Is there a complete gap above band 4 of a simple cubic lattice with space group Pa3̄?

An atom in the infinite continuum has H = −∇² + V with

V = −8 cos x cos y cos z − 5 (sin 2x cos y sin z + cyclic).

Lengths are in units of a/2π and energies of (2πħ/a)²/2m, for a cube of side a. Reciprocal vectors G = (h, j, l) have integer entries, and |G|² = h² + j² + l². Bound Δ = min E₅(k) − max E₄(k), over the whole Brillouin zone of the primitive cell. “+ cyclic” adds the two images, under x → y → z → x, of all the terms before it in its sum.

Bounds are rounded outwards (lower ones down, upper ones up), and squared distances are rounded up. Percentages and bounds on Δ come from the printed numbers, unless marked “before rounding” or “by slope”.

Term by term V ≥ −(8×1 + 5×3) = −23, and subdividing the cell proves V ≥ v = −11.1. Treated as separate oscillators (uncertified), the wells give no gap above band 4, to the digits shown.

well at (in units of π) | per primitive cell | V | curvatures κ | quanta √(2κ) | lowest level
(0.20, 0.20, 0.20) | 8 | −11.0 | 15.7, 18.7, 18.7 | 5.60, 6.12, 6.12 | −2.1
(0.71, 0.71, 0.71) | 8 | −5.2 | 7.44, 7.44, 21.9 | 3.86, 3.86, 6.62 | 2.0

Symmetry and time reversal leave 1/24 of the zone, a polyhedron with corners Γ = (0, 0, 0), X = (1/2, 0, 0), M = (1/2, 1/2, 0), M′ = (1/2, 0, 1/2) and R = (1/2, 1/2, 1/2), where |k|² ≤ 3/4. Plane waves up to a cutoff give upper bounds. On the rest H(k) ≥ d(G) = (|G| − |k|max)² − 11.1. If every d exceeds −2.6, subtracting Σ V|G⟩⟨G|V/(d + 2.6) over them (Schur) gives a lower matrix, whose levels below −2.6 are lower bounds at every k. Where a coarse search puts the edges, the two matrices give:

G² up to | waves | least d | E₄ at R | E₅ at Γ
3 | 27 | (√4 − 0.866)² − 11.1 ≈ −9.8 | ≤ −1.199, no lower bound | ≤ −0.499, no lower bound
6 | 81 | (√8 − 0.866)² − 11.1 ≈ −7.2 | ≤ −2.690, no lower bound | ≤ −1.874, no lower bound
10 | 147 | (√11 − 0.866)² − 11.1 ≈ −5.1 | ≤ −3.184, no lower bound | ≤ −2.410, no lower bound
16 | 257 | (√17 − 0.866)² − 11.1 ≈ −0.5 | [−4.480, −3.605] | [−4.184, −2.739]
22 | 461 | (√24 − 0.866)² − 11.1 ≈ 5.2 | [−3.796, −3.725] | [−2.918, −2.831]

With 461 waves, the symmetry points and corners show that Δ ≤ −2.831 + 3.776 = 0.945:

k | levels for V = 0 | lower bands, roughly | E₄ | E₅
Γ | 0, 1 (×6) | −3.80, −3.73, −3.73 | [−3.776, −3.725] | [−2.918, −2.831]
X | 1/4 (×2), 5/4 (×8) | −3.76, −3.76, −3.72 | [−3.777, −3.720] | [−2.922, −2.828]
M | 1/2 (×4), 3/2 (×8) | −3.74, −3.74, −3.73 | [−3.797, −3.732] | [−2.925, −2.821]
R | 3/4 (×8) | −3.74, −3.73, −3.73 | [−3.796, −3.725] | [−2.930, −2.816]

In between, use that H(k) − |k|² is affine in k. Cut the domain into eight cells and freeze the four lowest states of each centre. Their top Ritz value is at least E₄ and convex in k, so the corners prove E₄ ≤ −3.630:

corners (worst 6 cells) | top Ritz value there
(1/4, 0, 1/4), X, M′, (1/4, 1/4, 1/4) | −3.704, −3.630, −3.646, −3.676
(1/4, 1/4, 0), X, M, (1/4, 1/4, 1/4) | −3.704, −3.632, −3.646, −3.676
(1/4, 1/4, 1/4), X, M′, (1/2, 1/4, 1/4) | −3.677, −3.632, −3.646, −3.706
(1/4, 1/4, 1/4), X, M, (1/2, 1/4, 1/4) | −3.677, −3.634, −3.646, −3.707
Γ, X, (1/4, 0, 1/4), (1/4, 1/4, 1/4) | −3.635, −3.636, −3.704, −3.677
Γ, X, (1/4, 1/4, 0), (1/4, 1/4, 1/4) | −3.635, −3.638, −3.704, −3.677

For E₅, cut the domain afresh, and in each cell add to the lower matrix a large multiple of the projector on the centre's four lowest states. That has rank four, so the least eigenvalue μ is still at most E₅. For any point c, μ − |k − c|² is concave in k, so its least value at the corners bounds the whole cell. With rounded entries this gives E₅ ≥ −3.033:

corners (worst 6 cells) | μ there | c | squared distance to c | least difference
(1/4, 1/4, 1/4), (1/2, 1/4, 1/4), M, R | −2.940, −2.929, −2.962, −2.969 | (0.46, 0.46, 0.26) | 0.089, 0.046, 0.071, 0.061 | −3.033
(1/4, 1/4, 1/4), (1/2, 1/4, 1/4), M′, R | −2.940, −2.929, −2.962, −2.969 | (0.46, 0.26, 0.46) | 0.089, 0.046, 0.071, 0.061 | −3.033
(1/4, 0, 1/4), X, M′, (1/4, 1/4, 1/4) | −2.925, −2.958, −2.965, −2.938 | (0.46, 0.04, 0.26) | 0.046, 0.071, 0.061, 0.089 | −3.029
(1/4, 1/4, 1/4), X, M′, (1/2, 1/4, 1/4) | −2.938, −2.957, −2.963, −2.930 | (0.46, 0.04, 0.26) | 0.089, 0.071, 0.061, 0.046 | −3.028
(1/4, 1/4, 0), X, M, (1/4, 1/4, 1/4) | −2.925, −2.955, −2.964, −2.938 | (0.46, 0.26, 0.04) | 0.046, 0.071, 0.061, 0.089 | −3.027
(1/4, 1/4, 1/4), X, M, (1/2, 1/4, 1/4) | −2.938, −2.955, −2.963, −2.931 | (0.46, 0.26, 0.04) | 0.089, 0.071, 0.061, 0.046 | −3.027

Conversely, E₄ ≥ −3.776 at Γ and E₅ ≤ −2.831 there too, so Δ ≤ 0.945. The slack is the distance to that, as a share of its size. Now bisect the worst cell repeatedly, each half keeping its parent's bound if that is better. Here the corner values and distances aren't rounded. For comparison, the last column uses only that √(E + 11.1) has slope at most 1 in k, with at least as many cells.

cells | max E₄ ≤ | min E₅ ≥ | Δ ≥ | slack | time | Δ ≥, by slope
2 + 2 | −3.501 | −3.233 | 0.268 | 72% | 0.3 s | −4.410
8 + 8 | −3.630 | −3.031 | 0.599 | 37% | 1.7 s | −2.393
40 + 40 | −3.686 | −2.968 | 0.718 | 24% | 8.9 s | −1.259

So 0.718 ≤ Δ ≤ 0.945, and the gap is complete. Before rounding, the cutoff's uncertainty in the two levels behind the upper bound makes up 61% of this interval. The cells that could still hold the edges are too spread out to locate them.

The same proof at other depths gives:

V scaled by | max E₄ | min E₅ | Δ
0.25 | [0.462, 0.468] | [0.715, 0.721] | [0.247, 0.259]
0.5 | [−0.749, −0.709] | [−0.027, 0.053] | [0.682, 0.802]
0.75 | [−2.165, −2.139] | [−1.298, −1.254] | [0.841, 0.911]
1 | [−3.776, −3.686] | [−2.968, −2.831] | [0.718, 0.945]